Quantum bond vibrations in an acyclic C₁₃H₁₅⁻ skeleton

In a Su–Schrieffer–Heeger model without Coulomb terms, 14 π electrons in all, each of spin ½, move on 13 carbon atoms, bonded along 1–2–3–4–5–6–7–8–9–10–11–12, 11–13. The one-electron matrix h has −t on each of the 12 bonds, and each t is the coordinate of its own untruncated oscillator, with the potential (t − 1)²/κ and the quantum ω. In units of an unstrained bond's hopping, κ = 0.6 and ω = 0.1. Enclose the ground energy E, counted from the free oscillators' zero-point energy.

Bounds are rounded outwards (lower ones down, upper ones up), and both terms of a bond's energy are rounded so as to lower it. The tables' gaps come from the printed numbers.

At t = 1, det(x + h) = x(x⁴ − 4x² + 2)(x⁸ − 8x⁶ + 20x⁴ − 16x² + 1). The occupied Hückel levels are −1.983, −1.848, −1.587, −1.218, −0.765, −0.261, 0, which before rounding give −15.323. A Lewis structure that doubles 1–2, 3–4, 5–6, 7–8, 9–10, 11–13, at t = 1.6, gives E ≤ −6·2.6 = −15.6.

At any geometry the electrons' energy is at least −tr|X| + μ, with X = h − μ, and tr|X| ≤ tr(A + XA⁻¹X)/2 for every matrix A > 0. That is quadratic in the t's, so H lies above a set of softened harmonic oscillators. For μ = 0 and a diagonal A, each atom adds −A/2. A bond gains −ct², with c the mean of 1/A on its two atoms, and its ground energy is −c/(1 − κc) + (ω/2)(√(1 − κc) − 1).
A = 2, as in McClelland's bound, gives E ≥ −13·1 − 12(0.7143 + 0.0082) = −21.67. Better, take A = 1.5 on the three atoms with one bond, 2 on the nine atoms with two bonds and 2.5 on the one atom with three bonds:
one bond of type 1–2: c = 7/12, 1 − κc = 13/20, energy −0.8975 − 0.0097
two bonds of type 1–3: c = 8/15, 1 − κc = 17/25, energy −0.7844 − 0.0088
eight bonds of type 2–2: c = 1/2, 1 − κc = 7/10, energy −0.7143 − 0.0082
one bond of type 2–3: c = 9/20, 1 − κc = 73/100, energy −0.6165 − 0.0073
So E ≥ −(3·1.5 + 9·2 + 1·2.5)/2 − 1·0.9072 − 2·0.7932 − 8·0.7225 − 1·0.6238 = −21.3974.

From above, relaxing the bonds to t = 1 + κp, with p the bond order, moves the levels to −2.71, −2.53, −2.19, −1.71, −1.13, −0.51, 0, at an elastic cost of 3.165. From the unrounded levels, that determinant gives E ≤ −18.425, and mixing in states with one phonon and one electron–hole pair gives E ≤ −18.459 (30 ms). The unrounded levels' HOMO–LUMO gap goes from 0.261 to 0.511. The tables give upper minus lower bound relative to the upper bound's gain over Hückel, here 3.136. The choice A = |X|, with μ at the Fermi level, makes the inequality exact at one geometry. At the relaxed one its diagonal is 1.40, 1.92, 1.74, 1.81, 1.77, 1.78, 1.79, 1.76, 1.83, 1.69, 2.27, 1.05, 1.05. The first two rows are worked above, and the last bound is a separate certificate with a full matrix A.
A | E ≥ | gap
a number | −21.67 | 102%
by number of bonds | −21.3974 | 94%
|X| with every t ≈ 1.38 | no bound: the oscillators are unstable | undefined
|X| at the relaxed geometry | no bound: the oscillators are unstable | undefined
optimized (60 ms) | −18.657 | 6.3%

The optimized A leaves frequencies of 0.22, 0.49, 0.53, 0.57, 0.60, 0.66, 0.68, 0.78, 0.81, 0.83, 0.84, 0.86 times ω. Against the determinant it loses 0.232, 11% of that in the potential's minimum and 89% in zero-point energy, while the phonon admixture gains 0.034. Uncertified:
bonds | Hückel p | relaxed t | mean t in the lower bound
1–2 | 0.86 | 1.54 | 1.53
2–3 | 0.50 | 1.25 | 1.26
3–4 | 0.74 | 1.49 | 1.46
4–5 | 0.55 | 1.28 | 1.30
5–6 | 0.72 | 1.48 | 1.44
6–7 | 0.55 | 1.28 | 1.31
7–8 | 0.73 | 1.48 | 1.45
8–9 | 0.53 | 1.27 | 1.29
9–10 | 0.78 | 1.50 | 1.48
10–11 | 0.42 | 1.21 | 1.22
11–12, 11–13 | 0.64 | 1.40 | 1.39

one change | range of relaxed t | E ≥, relaxed A | E ≥, optimized A | E ≤ | gap
ω = 0.03 | as above | unstable | −18.504 | −18.436 | 2.2%
ω = 0.3 | as above | unstable | −19.036 | −18.519 | 16%
ω = 0.5 | as above | unstable | −19.374 | −18.569 | 25%
ω = 1 | as above | unstable | −20.132 | −18.669 | 44%
κ = 0.1 | 1.04 to 1.09 | −15.881 | −15.879 | −15.839 | 7.8%
κ = 0.2 | 1.08 to 1.17 | −16.438 | −16.434 | −16.358 | 7.3%
κ = 0.3 | 1.12 to 1.26 | −16.998 | −16.988 | −16.879 | 7.0%
κ = 1.2 | 1.36 to 2.13 | unstable | −22.057 | −21.702 | 5.6%
κ = 1.5 | 1.41 to 2.43 | unstable | −23.797 | −23.362 | 5.4%